Consistent marginals for the spin-5/2 XXZ chain with a field along z

Each site n ∈ ℤ has a spin Sₙ of length 5/2 (ħ = 1), and

H = Σₙ [SˣₙSˣₙ₊₁ + SʸₙSʸₙ₊₁ + 2 SᶻₙSᶻₙ₊₁ − 5 Sᶻₙ].

Bound the ground-state energy per site, e, by requiring a cluster's density matrix to look translation invariant.

Gaps and percentages come from the printed, rounded numbers, unless stated otherwise.

On S₁S₂S₃, sharing each term equally among its copies gives

K = (1/2) (Sˣ₁Sˣ₂ + Sʸ₁Sʸ₂ + Sˣ₂Sˣ₃ + Sʸ₂Sʸ₃) + Sᶻ₁Sᶻ₂ + Sᶻ₂Sᶻ₃ − (5/3) (Sᶻ₁ + Sᶻ₂ + Sᶻ₃),

whose translates add up to H. The lowest sectors of K begin at −13.586 for total Sᶻ = 3/2 (25 states), −17.175 for 5/2 (21) and −14.277 for 7/2 (15). So e ≥ −17.175 (bounds are verified and rounded outwards). Averaged over translations, the true state has the same reduced density matrix (marginal) on S₁S₂ and S₂S₃, and minimizing ⟨K⟩ under that condition raises the bound to −12.8729. To see what matters, each row below requires one more operator to have the same mean on all its copies in the cluster. Each was picked for its gain and simplicity, from up to 13 tried at that step.

operator | copies' means in the previous optimal density matrix | e ≥ | part of the full gain so far | lost if only this row is dropped (from unrounded values)
Sᶻₙ | 2.46, −2.41, 2.46 | −13.042 | 96% | 0.8%
(Sᶻₙ)² | 6.02, 5.82, 6.02 | −12.964 | 98% | 2%
Sᶻₙ(Sᶻₙ₊₁)² | −0.04, −0.14 | −12.962 | 98% | 0.8%
(Sᶻₙ)³ | 0.310, 0.374, 0.307 | −12.928 | 99% | 0.8%

The multipliers of these conditions add terms that cancel between translates. Rounded, they give the certificate

K′ = 0.5 (Sˣ₁Sˣ₂ + Sʸ₁Sʸ₂) + 0.5 (Sˣ₂Sˣ₃ + Sʸ₂Sʸ₃) + Sᶻ₁Sᶻ₂ + Sᶻ₂Sᶻ₃ − 3.68 Sᶻ₁ − 3.04 Sᶻ₂ + 1.72 Sᶻ₃ + 0.47 (Sᶻ₁)² − 0.89 (Sᶻ₂)² + 0.42 (Sᶻ₃)² + 0.61 Sᶻ₁(Sᶻ₂)² − 0.61 Sᶻ₂(Sᶻ₃)² − 0.02 (Sᶻ₁)³ + 0.69 (Sᶻ₂)³ − 0.67 (Sᶻ₃)³.

The lowest sectors of K′ begin at −13.0165 for total Sᶻ = −5/2, −12.983 for −3/2 and −12.993 for 7/2. So e ≥ −13.017. The last row's −12.928 uses the multipliers before rounding, and the full −12.8729 uses all the conditions, in separate certificates.

Matrix-product states of bond dimension χ give e ≤ −12.851 (χ = 2), −12.8630 (χ = 4) and −12.8632 (χ = 8 to 32). The best product state found has −12.5000, so the correlation energy is about 0.3632. The table's three lower bounds impose no condition, equal means for the terms of H, and equal marginals. The gap from the third to −12.8632 is given relative to the correlation energy.

cluster | states | no condition | terms of H | marginals | gap | time
S₁S₂ | 36 | −13.395 | −13.395 | −13.395 | 146% | 0.3 s
S₁S₂S₃ | 216 | −17.175 | −13.042 | −12.8729 | 2.7% | 0.3 s
S₁…S₄ | 1296 | −12.960 | −12.915 | −12.8727 | 2.6% | 4 s

Hence −12.8727 ≤ e ≤ −12.8632. The lower bound comes from the marginals on S₁…S₄, by a separate certificate that is not printed. On S₁…S₄, operators outside H close 82% of the gap left at −12.915.

uncertified mean (a selection) | optimum on 3 spins | on 4 | trial state
SˣₙSˣₙ₊₁ + SʸₙSʸₙ₊₁ | −0.806 | −0.805 | −0.762
SᶻₙSᶻₙ₊₁ | −6.033 | −6.034 | −6.050
Sᶻₙ | 0.000 | 0.000 | 0.000
(Sᶻₙ)² | 6.057 | 6.058 | 6.073

The optimum has entropy 1.28 bits on S₁S₂S₃ but 1.33 on S₁S₂, a drop that no translation-invariant state can have. On S₁…S₄ the drop is 1.3 bits.

With coefficient g on O = Sᶻₙ, equal marginals within S₁S₂S₃ and freshly optimized trial states with χ ≤ 16 give:

g | e ≥ | e ≤ | product state | gap | ⟨O⟩ at the optimum | in the trial state
−1.25 | −12.8728 | −12.8632 | −12.5000 | 2.6% | 0.000 | 0.000
−2.5 | −12.8728 | −12.8632 | −12.5000 | 2.6% | 0.000 | 0.000
−5 | −12.8729 | −12.8632 | −12.5000 | 2.7% | 0.000 | 0.000
−7.5 | −12.8729 | −12.8632 | −12.5000 | 2.7% | 0.0001 | 0.000
−10 | −15.501 | −15.182 | −14.583 | 53% | 1.500 | 1.501